Bose–Hubbard model on the dimerized chain at filling 2/3

Each site of the infinite dimerized chain (odd and even bonds alternate) holds any number of bosons, n = b†b. A site has 1 odd bond and 1 even bond.
H = −Σ_odd K_ij − 3 Σ_even K_ij + Σ u_i, with K_ij = b_i†b_j + h.c. and u = 3n(n − 1).
Bound e, the lowest energy per site at mean density ⟨n⟩ = 2/3.

Bounds and percentage ranges are rounded outwards (lower ends down, upper ends up). Gaps and other percentages come from the printed numbers.

Anderson's bound writes H as a sum of overlapping cluster Hamiltonians h, each at least its lowest level. A chemical potential handles the density: replacing u by v = u + 1.54n shifts e by 77/75. Each h conserves N = Σ n, so small N can be diagonalized (levels at or near the minimum are rounded down, to certified floors). For the tail of large N, h is bounded by a sum of one-site floors, since ±K_ij ≤ n_i + n_j.
An odd bond has h = −K₁₂ + ¼(v₁ + v₂). On |1, 1⟩, |2, 0⟩ (symmetrized) it is [0.77, −2; −2, 2.27]. For N = 0…2 the lowest levels are 0, −0.615, −0.6161. For whole n the floor is 0.75n² − 1.365n ≥ n − 1.73 on each end, so h ≥ N − 3.46, which is at least −0.46 from N = 3 on.
An even bond has 3 times the h of an odd bond.
So e ≥ −77/75 + 1/2 × (−0.6161) + 1/2 × (−1.8483) ≥ −2.259.

For the star of bonds around a site, let h be 0.6u + 0.9n at the centre, plus 0.01u + 0.45n − 0.5K for its odd neighbour, plus 0.39u + 0.79n − 1.5K for its even neighbour. For N = 0…4 the lowest levels are 0, −0.7592, −0.758, −0.566, −0.274, and none is below 0.100 from there to N = 9. For whole n the floor is 1.8n² − 2.9n ≥ 0.3n − 1.4 on the centre, 0.03n² − 0.08n ≥ 0.3n − 1.2 on one tip and 1.17n² − 1.88n ≥ 0.3n − 1.01 on one tip, so h ≥ 0.3N − 3.61, which is at least −0.61 from N = 10 on. The stars add up to H with u replaced by u + 2.14n, so e ≥ −107/75 − 0.7592 ≥ −2.186.

Trial states bound e from above. The best Gutzwiller product of one-site states that was found has probabilities P(0), P(1), … ≈ 0.422, 0.493, 0.081, 0.004, <0.001, … with |⟨b⟩| = 0.77. From its unrounded amplitudes, on-site energy 0.559 and hopping −2.375 give e ≤ −1.816. Products of clusters of 2 sites, holding all the even bonds, give −1.970. Matrix-product states of bond dimension 2, 4, 8 and 12 give −2.010, −2.031, −2.034 and −2.034.

In the table, a cluster's bonds first have equal weights within a class, each with its share of its ends. Then each u, n and bond gets its own weight. The chemical potential is optimized for every entry. Sectors up to the listed N are certified one by one, on symmetric states, which hold the lowest level by Perron–Frobenius. An asterisk means that the tail's floor is reached, so a higher N could do better. Gaps from the reweighted bounds to −2.034 are relative to T = 2.42, the size of the hopping energy in the matrix-product state.
clusters | sites | N ≤ | states in the largest sector | e ≥ (equal) | e ≥ (reweighted) | gap | seconds
bonds | 2, 2 | 24 | 13 | −2.258 | −2.258 | 9.3% | 0.1
stars | 3 | 10 | 66 | −2.198 | −2.184* | 6.2% | 0.3
4 consecutive sites | 4, 4 | 7 | 60 | −2.119 | −2.100 | 2.7% | 0.2
5 consecutive sites | 5 | 9 | 715 | −2.099 | −2.083 | 2.0% | 1
6 consecutive sites | 6, 6 | 14 | 5832 | −2.098 | −2.076 | 1.7% | 5
7 consecutive sites | 7 | 13 | 27132 | −2.078 | −2.062* | 1.2% | 27
8 consecutive sites | 8, 8 | 14 | 58200 | −2.073 | −2.054* | 0.83% | 34

For the 8 consecutive sites, leaving the weights of n, of u or of the bonds unoptimized gives −2.065, −2.067 or −2.070. With all weights free, also making equivalent sites agree on every P(n) up to n = 4 adds nothing visible. Thus −2.054 ≤ e ≤ −2.034, and the Gutzwiller bound is too high by 9.0% to 9.9% of T.

With the hopping scaled by s, using reweighted 5 consecutive sites:
s | e ≥ | Gutzwiller e ≤ | its largest |⟨b⟩|
1/4 | −0.389 | −0.283 | 0.60
1/2 | −0.903 | −0.709 | 0.70
3/4 | −1.478 | −1.237 | 0.75
5/4 | −2.705 | −2.420 | 0.78
3/2 | −3.338 | −3.040 | 0.79
2 | −4.621 (limited by the tail) | −4.308 | 0.80
As e is concave in s, the true hopping energy at s = 1 is at least (−4.621 + 2.034)/1 = −2.587 and at most (−2.034 + 0.903)/0.5 = −2.262.